A bound from hypervirial identities for a sextic potential on the line

(a) A particle on the line has H = −d²/dx² + V with V = 2x⁶ − x⁴ + x²/2 (ħ²/2m = 1). E₀ is its lowest energy. Bound E₀ from below using only the relations between the moments of an eigenstate.
(b) As in (a), with V = 2x⁶ − x⁴ + x².

Bounds are rounded outwards (lower ones down, upper ones up). Gaps and percentages come from the rounded numbers as printed.

(a) The ground state has no node, so work among even states. By symmetry all formulas are written for x > 0.

In an eigenstate the commutator of H with xⁿ⁺¹ d/dx averages to zero. Eliminating ψ′² by the equation of motion leaves E⟨xⁿ⟩ = ⟨xⁿV + xⁿ⁺¹V′/(2n + 2)⟩ − (n(n − 1)/4)⟨xⁿ⁻²⟩. A combination of these reads E⟨w⟩ = ⟨wU⟩, and if its weight w(x) is positive then E ≥ inf U.

Here
  n = 0: E = ⟨8x⁶ − 3x⁴ + x²⟩
  n = 2: E⟨x²⟩ = ⟨4x⁸ − 5x⁶/3 + 2x⁴/3 − 1/2⟩
  n = 4: E⟨x⁴⟩ = ⟨16x¹⁰/5 − 7x⁸/5 + 3x⁶/5 − 3x²⟩
The weight w = x⁴ − 3x² + 7/3 = (x² − 3/2)² + 1/12 gives wU = 16x¹⁰/5 − 67x⁸/5 + 364x⁶/15 − 9x⁴ − 2x²/3 + 3/2, and
  (3x⁴ − 9x² + 7)(U − 5/8) = 48x¹⁰/5 − 201x⁸/5 + 364x⁶/5 − 231x⁴/8 + 29x²/8 + 1/8 = (x² − 1/3)²[(48/5)x²(x² − 169/96)² + 9239x²/960 + 9/8] + 393x⁶/40 + x⁴/180 ≥ 0
so E₀ ≥ 5/8 = 0.625.

Add
  n = 6: E⟨x⁶⟩ = ⟨20x¹²/7 − 9x¹⁰/7 + 4x⁸/7 − 15x⁴/2⟩
The weight w = x⁶ + 2x⁴ − 8x² + 11/2 = x²(x² − 1)² + 4(x² − 9/8)² + 7/16 gives wU = 20x¹²/7 + 179x¹⁰/35 − 1198x⁸/35 + 878x⁶/15 − 88x⁴/3 − x²/2 + 4, and
  (2x⁶ + 4x⁴ − 16x² + 11)(U − 2/3) = 40x¹²/7 + 358x¹⁰/35 − 2396x⁸/35 + 1736x⁶/15 − 184x⁴/3 + 29x²/3 + 2/3 = (x² − 1/2)²[(x² − 4/3)²(40x⁴/7 + 30x² + 3/2) + 124x⁶/105 + 1219x⁴/126] + 496x⁸/105 + 787x⁶/210 ≥ 0
so E₀ ≥ 2/3 > 0.666.

Upper bound. The mean energy of any trial state is at least E₀. The state ψ = e^(−ax²/2) has ⟨xⁿ⁺²⟩/⟨xⁿ⟩ = (n + 1)/(2a), and kinetic energy a/2. So ⟨H⟩ = a/2 + 15/(4a³) − 3/(4a²) + 1/(4a), which has a minimum near a = 2.07, and a = 2 gives E₀ ≤ 1 + 15/32 − 3/16 + 1/8 = 45/32 < 1.407.

A more flexible state does better. Take ψ = (1 + 4x²/3)φ with φ = e^(−7x²/4), so that ψ′/φ = −14x³/3 − 5x/6. Averaging over the normalized φ², ⟨xⁿ⁺²⟩/⟨xⁿ⟩ = (n + 1)/7, so ⟨x²⟩ = 1/7, ⟨x⁴⟩ = 3/49, ⟨x⁶⟩ = 15/343, ⟨x⁸⟩ = 15/343 and ⟨x¹⁰⟩ = 135/2401. Then
  norm = ⟨16x⁴/9 + 8x²/3 + 1⟩ = 16/147 + 8/21 + 1 = 73/49
  kinetic = ⟨196x⁶/9 + 70x⁴/9 + 25x²/36⟩ = 20/21 + 10/21 + 25/252 = 55/36
  potential = ⟨32x¹⁰/9 + 32x⁸/9 + 2x⁶/9 + x⁴/3 + x²/2⟩ = 480/2401 + 160/1029 + 10/1029 + 1/49 + 1/14 = 6583/14406
and E₀ ≤ (55/36 + 6583/14406)/(73/49) < 1.333.

So 0.666 ≤ E₀ ≤ 1.333, a gap of 51% of the zero-point energy. Numerically (uncertified) E₀ ≈ 1.3118. On the same scale the lower bounds 0.625 and 0.666 miss it by 52% and 49%, and the upper bounds 1.407 and 1.333 by 7.3% and 1.6%.

(b) Here
  n = 0: E = ⟨8x⁶ − 3x⁴ + 2x²⟩
  n = 2: E⟨x²⟩ = ⟨4x⁸ − 5x⁶/3 + 4x⁴/3 − 1/2⟩
  n = 4: E⟨x⁴⟩ = ⟨16x¹⁰/5 − 7x⁸/5 + 6x⁶/5 − 3x²⟩
The weight w = x⁴ − 25x²/12 + 7/6 = (x² − 25/24)² + 47/576 gives wU = 16x¹⁰/5 − 146x⁸/15 + 2521x⁶/180 − 113x⁴/18 − 2x²/3 + 25/24, and
  (12x⁴ − 25x² + 14)(U − 5/6) = 192x¹⁰/5 − 584x⁸/5 + 2521x⁶/15 − 256x⁴/3 + 77x²/6 + 5/6 = (x² − 5/12)²[(192/5)x²(x² − 53/48)² + 527x²/12 + 24/5] + x⁴/5 + 467x²/432 ≥ 0
so E₀ ≥ 5/6 > 0.833.

Upper bound. The state ψ = e^(−ax²/2) has ⟨xⁿ⁺²⟩/⟨xⁿ⟩ = (n + 1)/(2a), and kinetic energy a/2. So ⟨H⟩ = a/2 + 15/(4a³) − 3/(4a²) + 1/(2a), which has a minimum near a = 2.13, and a = 2 gives E₀ ≤ 1 + 15/32 − 3/16 + 1/4 = 49/32 < 1.532.

A more flexible state does better. Take ψ = (1 + 7x²/6)φ with φ = e^(−7x²/4), so that ψ′/φ = −49x³/12 − 7x/6. Averaging over the normalized φ², ⟨xⁿ⁺²⟩/⟨xⁿ⟩ = (n + 1)/7, so ⟨x²⟩ = 1/7, ⟨x⁴⟩ = 3/49, ⟨x⁶⟩ = 15/343, ⟨x⁸⟩ = 15/343 and ⟨x¹⁰⟩ = 135/2401. Then
  norm = ⟨49x⁴/36 + 7x²/3 + 1⟩ = 1/12 + 1/3 + 1 = 17/12
  kinetic = ⟨2401x⁶/144 + 343x⁴/36 + 49x²/36⟩ = 35/48 + 7/12 + 7/36 = 217/144
  potential = ⟨49x¹⁰/18 + 119x⁸/36 + 37x⁶/36 + 4x⁴/3 + x²⟩ = 15/98 + 85/588 + 185/4116 + 4/49 + 1/7 = 389/686
and E₀ ≤ (217/144 + 389/686)/(17/12) < 1.464.

So 0.833 ≤ E₀ ≤ 1.464, a gap of 44% of the zero-point energy. Numerically (uncertified) E₀ ≈ 1.4461. On the same scale the lower bound misses it by 42%, and the upper bounds 1.532 and 1.464 by 5.9% and 1.2%.